Weighted clusters for the spin-1/2 ring-exchange model on the frustrated bilayer triangular lattice, J = (1, 1, 1), K = 0.05

Spins 1/2 sit on the infinite frustrated bilayer triangular lattice. Its 2D cell has two sites (A1, A2), and A1(1,0) is A1 shifted by (1,0) cells. Each cell's 13 bonds form three symmetry classes:
class 1, J₁ = 1: A1–A1(1,0), A1–A1(0,1), A1–A1(1,−1), A2–A2(1,0), A2–A2(0,1), A2–A2(1,−1) (in a layer, making separate nets)
class 2, J₂ = 1: A1–A2 (rungs, making dimers)
class 3, J₃ = 1: A1–A2(1,0), A1–A2(−1,0), A1–A2(0,1), A1–A2(0,−1), A1–A2(1,−1), A1–A2(−1,1) (diagonals between the layers, making a connected net)
H = Σ J Sᵢ·Sⱼ + K Σ R counts each bond once, with K = 0.05 and ħ = 1. Each cell has a term R on the rings A1–A1(0,1)–A1(1,0)–A1(1,−1), A1–A1(0,1)–A1(1,1)–A1(1,0), A1–A1(1,−1)–A1(2,−1)–A1(1,0), A2–A2(0,1)–A2(1,0)–A2(1,−1), A2–A2(0,1)–A2(1,1)–A2(1,0) and A2–A2(1,−1)–A2(2,−1)–A2(1,0). It is the cyclic permutation of the four spins plus its inverse. Bound the ground-state energy per site, e.

Bounds are rounded outwards (lower ones down, upper ones up). Unless stated otherwise, gaps and percentages come from the printed numbers.

Let c₁, c₂, c₃ be the means of ⟨S·S⟩ over each class and r that of ⟨R⟩ over the rings. Then e = 3c₁ + 0.5 c₂ + 3c₃ + 0.15 r. One bond has S·S = −3/4, 1/4 at total spin 0, 1, with levels −0.75, 0.25. R lies between −2 and 2. Term by term, e ≥ −(13/2) × 0.75 − 3 × 0.1 = −5.1750.

Any state bounds e from above. These repeat a unit along the given cell vectors, perhaps with commuting or disjoint gates on top, so that interval arithmetic can evaluate them on the infinite lattice.
optimized unit | repeated by | e ≤
six unentangled spins | (1,1) (1,−2) | −0.6062
one 16-site and one 8-site cluster | (3,0) (2,−4) | −0.6936
one 16-site and one 2-site cluster joined by four 4-site gates | (3,0) (0,3) | −0.7274

For Anderson's cluster bound, spread one cell's total couplings, 6 for c₁, 1 for c₂, 6 for c₃ and 0.3 for r, over the matching terms in a cluster, to make an operator W. Averaged over its symmetry copies, ⟨W⟩ = 2e in the ground state, so e ≥ λ/2 for its lowest eigenvalue λ. The weights can be tuned, and other terms added with weights that cancel over equivalent places, since neither changes that average. These are six of 50 clusters tried with tuned weights, each the best trade-off of bound and simplicity in its size range, except IV, picked as a weaker contrast:
I, a 5-site simplex with two of its 19 neighbours: A1, A2, A1(1,0), A2(1,0), A2(0,1), A2(1,1), A2(−1,1)
II, a triangle with six of its 17 neighbours: A1, A2, A2(1,0), A2(0,1), A2(1,−1), A1(0,1), A1(1,−1), A2(0,−1), A2(−1,1)
III, A1 with ten of its 13 neighbours: A1, A1(−1,0), A2, A2(−1,0), A1(0,−1), A1(−1,1), A2(0,−1), A2(−1,1), A1(1,0), A1(0,1), A1(1,−1)
IV, a 6-site simplex with six of its 18 neighbours: A1, A2, A1(1,0), A1(0,1), A2(1,0), A2(0,1), A1(1,1), A1(1,−1), A1(−1,1), A2(1,1), A2(1,−1), A2(−1,1)
V, A1 with twelve of its 13 neighbours: A1, A1(1,0), A1(−1,0), A1(0,1), A1(0,−1), A1(1,−1), A1(−1,1), A2(1,0), A2(−1,0), A2(0,1), A2(0,−1), A2(1,−1), A2(−1,1)
VI, A1 with its 13 neighbours and two further sites: A1, A1(−1,0), A2, A2(−1,0), A1(0,−1), A1(−1,1), A2(0,−1), A2(−1,1), A1(1,0), A1(0,1), A1(1,−1), A2(0,1), A2(1,−1), A2(1,0), A1(1,−2), A1(−1,2)

The table has certified lower bounds on e, with the number of free weights in brackets. The gap is from a row's best bound to the best trial state's energy, relative to 0.7649, that state's depth below the infinite-temperature energy 0.0375.
cluster | sites | bonds by class | equal weights | tuned weights | added pair terms | added four-site terms | gap | seconds
I | 7 | 8+2+6 | −1.4968 | −1.1962 (6) | none free | −1.1372 (17) | 54% | 0.1
II | 9 | 11+3+11 | −1.1940 | −1.0500 (12) | −1.0456 (15) | −0.9861 (103) | 34% | 0.6
III | 11 | 17+4+15 | −1.1318 | −0.9530 (23) | −0.9506 (31) | not run | 29% | 0.8
IV | 12 | 18+6+18 | −1.1051 | −0.9932 (3) | none free | −0.9859 (27) | 34% | 0.8
V | 13 | 18+6+18 | −1.3791 | −0.9088 (3) | −0.9042 (5) | −0.8846 (75) | 21% | 10
VI | 16 | 28+7+28 | −1.0373 | −0.8817 (21) | −0.8719 (34) | not run | 19% | 31
On VI, tuned weights close 50% of the gap from −1.0373 and added pair terms 3.2%. The 11 sites of III beat the 12 of IV by 0.0353.

Number the sites of V from 1 to 13. Each row's terms share its weight evenly.
for | terms | equal weight | mean in a ground state of that W | tuned weight
c₁ | 1–2, 1–3, 1–4, 1–5, 1–6, 1–7 | 2 | −0.035 | 4.27
c₁ | 2–4, 2–6, 3–5, 3–7, 4–7, 5–6 | 2 | −0.357 | 0.83
c₁ | 8–10, 8–12, 9–11, 9–13, 10–13, 11–12 | 2 | −0.286 | 0.9
c₂ | 2–8, 3–9, 4–10, 5–11, 6–12, 7–13 | 1 | 0.238 | 1
c₃ | 1–8, 1–9, 1–10, 1–11, 1–12, 1–13 | 2 | −0.131 | 4.29
c₃ | 2–10, 2–12, 3–11, 3–13, 4–8, 4–13, 5–9, 5–12, 6–8, 6–11, 7–9, 7–10 | 4 | −0.323 | 1.71
r | 1–4–2–6, 3–5–6–1, 3–7–1–5, 3–7–4–1, 5–1–2–6, 7–1–2–4 | 0.3 | −0.275 | 0.3
Equal weights let c₁ be −0.357 on 2–4 but −0.035 on the equivalent 1–2. Tuning gives these two terms the weights 0.14 and 0.71, and both means become −0.128 in a mixture of the tuned W's lowest states. For total Sᶻ = 1/2, 3/2, 5/2, 7/2, 9/2, W's lowest levels are −1.8176, −1.8176, −1.8176, −1.7717, −1.6386, and no other sector goes below the least of them. With these rounded weights, interval Cholesky factorization proves W ≥ −1.8176, so e ≥ −0.9088.

That optimum still tells apart operators that the lattice makes equivalent. Added terms equalize the sets (a) and (b) in turn.
set | added terms | mean just before its turn | weight
(a) | S·S on 2–5, 2–7, 3–4, 3–6, 4–6, 5–7 | 0.172 | −0.53
(a) | S·S on 8–11, 8–13, 9–10, 9–12, 10–12, 11–13 | 0.209 | 0.53
(b) | S·S on 2–3, 4–5, 6–7 | −0.079 | −0.14
(b) | S·S on 8–9, 10–11, 12–13 | −0.034 | 0.14
The seven earlier weights are now 4.31, 0.94, 0.75, 1, 4.28, 1.72, 0.3. With this rounding, W ≥ −1.8086, so e ≥ −0.9043, a gain of 0.0045. With unrounded weights, the two steps bring 68% and 32% of the gain. The table's −0.9042 comes from a separate certificate, with the weights tuned to seven decimals.

The best lower bound is the table's entry for VI with added pair terms, whose certificate isn't printed. So −0.8719 ≤ e ≤ −0.7274, which is 0.1212 to 0.2657 below the unentangled state's −0.6062. Diagonalizing 18 sites with periods (3,0) (0,3) gives an uncertified −0.8553.
uncertified mean | optimum of cluster VI | best trial state | difference × coefficient in e
c₁ | −0.1568 | −0.1419 | 0.0447
c₂ | 0.2376 | 0.2432 | 0.0028
c₃ | −0.1721 | −0.1450 | 0.0813
r | −0.0273 | 0.0778 | 0.0158
The last column adds up to 0.1446, which differs from cluster VI's gap of 0.1445 owing to rounding.

Retuning cluster V, without added terms, at other values of K gives these bounds, beside its uncertified means:
K | e ≥ | c₁ | c₂ | c₃ | r
−0.55 | −3.6894 | 0.25 | −0.36 | −0.32 | 1.99
−0.35 | −2.4971 | 0.25 | −0.37 | −0.33 | 1.98
−0.15 | −1.3231 | 0.23 | −0.39 | −0.32 | 1.90
0.25 | −1.4939 | −0.11 | −0.06 | −0.08 | −1.20
0.45 | −2.2280 | −0.11 | −0.08 | −0.06 | −1.24
0.85 | −3.7265 | −0.11 | −0.10 | −0.05 | −1.25
Used as a trial state at another K, the original ground state has energy e + (3r)(K − 0.05), which can't be below that row's bound. Since e ≤ −0.7274, K = 0.85 gives r ≥ (−3.7265 + 0.7274)/2.4 ≥ −1.250 and K = −0.15 gives r ≤ (−1.3231 + 0.7274)/(−0.6) ≤ 0.993.